The fifth heavy-hole miniband of a GaAs/AlGaAs superlattice with ten layers in 24.5 nm

At zero in-plane momentum, a heavy hole's envelope u(z) has H = −(d/dz) p (d/dz) + V, with p = (38.1/m) meV nm² for a relative mass m. These model layers repeat without end:

layer | material | d (nm) | V (meV) | m
1 | Al0.3Ga0.7As | 0.5 | 150 | 0.38
2 | GaAs | 4 | 0 | 0.35
3 | Al0.4Ga0.6As | 0.8 | 200 | 0.39
4 | GaAs | 3.5 | 0 | 0.35
5 | Al0.3Ga0.7As | 1.2 | 150 | 0.38
6 | GaAs | 4 | 0 | 0.35
7 | Al0.3Ga0.7As | 1 | 150 | 0.38
8 | GaAs | 3 | 0 | 0.35
9 | Al0.4Ga0.6As | 1.5 | 200 | 0.39
10 | GaAs | 5 | 0 | 0.35

Enclose miniband 5 for all Bloch vectors, in meV.

All bounds are rounded outwards (lower ones down, upper ones up). Widths, gaps and percentages come from the printed bounds.

A free (Neumann) cut lets u jump, so it can only lower the levels. A hard (Dirichlet) one forces u = 0, and can only raise them. Neither leaves any dependence on the Bloch vector. Cutting all ten interfaces leaves boxes with levels V + p(jπ/d)², from j = 0 if free and j = 1 if hard. Here p ≈ 100.263, 108.857, 97.69, 108.857, 100.263, 108.857, 100.263, 108.857, 97.69, 108.857 and pπ²/d² ≈ 3958, 67.15, 1507, 87.70, 687.2, 67.15, 989.6, 119.4, 428.5, 42.98. Rounded outwards, the free levels start 0, 0, 0, 0, 0, 42 and the hard ones 43, 68, 68, 88, 120, 172.

Cutting through the middles of layers 1, 3, 5, 7 and 9 leaves five wells.

between layers | lowest free levels ≥ | lowest hard levels ≤
1 and 3 | 17.7, 91.7 | 49.4, 197.6
3 and 5 | 26.8, 115.2 | 54.1, 216.3
5 and 7 | 22.1, 93.5 | 42.4, 169.3
7 and 9 | 35.0, 144.4 | 63.9, 254.3
9 and 1 | 15.2, 72.2 | 31.1, 124.2

Sorted, these put miniband 5 in [35.0, 63.9] and miniband 6 above 72.2, which proves a gap between them.

Each level is certified by a count. A layer's solution with end values u and w gives ⟨H − E⟩ = a(u² + w²) − 2buw, where q = √(|E − V|/p), a = pq cot qd and b = pq/sin qd (hyperbolic if E < V). Adding these forms gives an exact Schur complement, a cyclic matrix in which neighbouring interfaces couple by −b (the last by +b if u is antiperiodic). So the levels below E number Σ ⌊qd/π⌋, over layers with E > V, plus that matrix's negative pivots (Wittrick–Williams).

By Floquet theory the bottom of miniband 5 is the fifth periodic level. At E = 50.2, with p and q unrounded in the later columns:

layer | E − V | q | qd | a | b
1 | −99.8 | 0.9977 | 0.499 | 216.89 | 192.44
2 | 50.2 | 0.6791 | 2.716 | −163.22 | 179.18
3 | −149.8 | 1.2383 | 0.991 | 159.67 | 104.21
4 | 50.2 | 0.6791 | 2.377 | −77.03 | 106.76
5 | −99.8 | 0.9977 | 1.197 | 120.11 | 66.49
6 | 50.2 | 0.6791 | 2.716 | −163.22 | 179.18
7 | −99.8 | 0.9977 | 0.998 | 131.51 | 85.38
8 | 50.2 | 0.6791 | 2.037 | −37.22 | 82.77
9 | −149.8 | 1.2383 | 1.857 | 127.01 | 38.70
10 | 50.2 | 0.6791 | 3.395 | 284.95 | −294.39

From the interface before layer 1, the diagonal is 501.84, 53.67, −3.55, 82.64, 43.08, −43.11, −31.71, 94.29, 89.79, 411.96 and the corner entry 294.39. These rounded entries have pivots 502, −20.1, 1592, 75.8, −107, −1.9, 16960, 93.9, 16.8, 14.1, of the same signs as the exact ones, so the count is 1 + 3 = 4 and the bottom is above 50.2.

The top of miniband 5 is the fifth antiperiodic level. At E = 51.5:

layer | E − V | q | qd | a | b
1 | −98.5 | 0.9912 | 0.496 | 216.68 | 192.55
2 | 51.5 | 0.6878 | 2.751 | −181.99 | 196.79
3 | −148.5 | 1.2329 | 0.986 | 159.36 | 104.35
4 | 51.5 | 0.6878 | 2.407 | −82.96 | 111.75
5 | −98.5 | 0.9912 | 1.189 | 119.68 | 66.68
6 | 51.5 | 0.6878 | 2.751 | −181.99 | 196.79
7 | −98.5 | 0.9912 | 0.991 | 131.13 | 85.55
8 | 51.5 | 0.6878 | 2.063 | −40.19 | 84.98
9 | −148.5 | 1.2329 | 1.849 | 126.56 | 38.86
10 | 51.5 | 0.6878 | 3.439 | 244.20 | −255.42

From the interface before layer 1, the diagonal is 460.88, 34.69, −22.63, 76.40, 36.72, −62.31, −50.86, 90.94, 86.37, 370.76 and the corner entry −255.42. These rounded entries have pivots 461, −45.8, 824, 63.2, −161, −34.7, 1066, 84.1, 0.47, −556, of the same signs as the exact ones, so the count is 1 + 4 = 5 and the top is below 51.5.

Bisecting on the same count gives the levels for each choice of cut:

cut at | bottom ≥ | top ≤ | excess over the last row's width | time
every interface | 0 | 120 | 1.0×10⁴% | –
every barrier | 35.0 | 63.9 | 2435% | 1.1 s
middle of layer 1 only | 50.24 | 51.74 | 32% | 0.2 s on average
middle of layer 2 only | 45.3 | 79.1 | 2865% | –
middle of layer 3 only | 50.07 | 52.19 | 86% | –
middle of layer 4 only | 45.6 | 86.1 | 3453% | –
middle of layer 5 only | 48.52 | 51.70 | 179% | –
middle of layer 6 only | 45.8 | 87.1 | 3523% | –
middle of layer 7 only | 43.3 | 57.9 | 1181% | –
middle of layer 8 only | 50.0 | 86.9 | 3137% | –
middle of layer 9 only | 47.99 | 54.16 | 441% | –
middle of layer 10 only | 44.7 | 82.8 | 3242% | –
no cut | 50.28 | 51.42 | – | 0.2 s

The free cut in layer 7 loses about 7.0 at the bottom. Adding γu² just after it and subtracting γu² just before it changes nothing in the uncut crystal, but makes the bound 47.31 at γ = 90, 50.28 at γ = 180 and 47.15 at γ = 360 meV nm. These γ are chosen from the uncut crystal's edge state, as about half, once and twice its p(du/dz)/u ≈ 180 there.

With no cut, the bottom is also at most 50.29 and the top at least 51.41, so the width lies in [1.12, 1.14]. Miniband 4 ends in [43.30, 43.31], so the gap below lies in [6.97, 6.99]. Miniband 6 starts in [87.09, 87.10], so the gap above lies in [35.67, 35.69].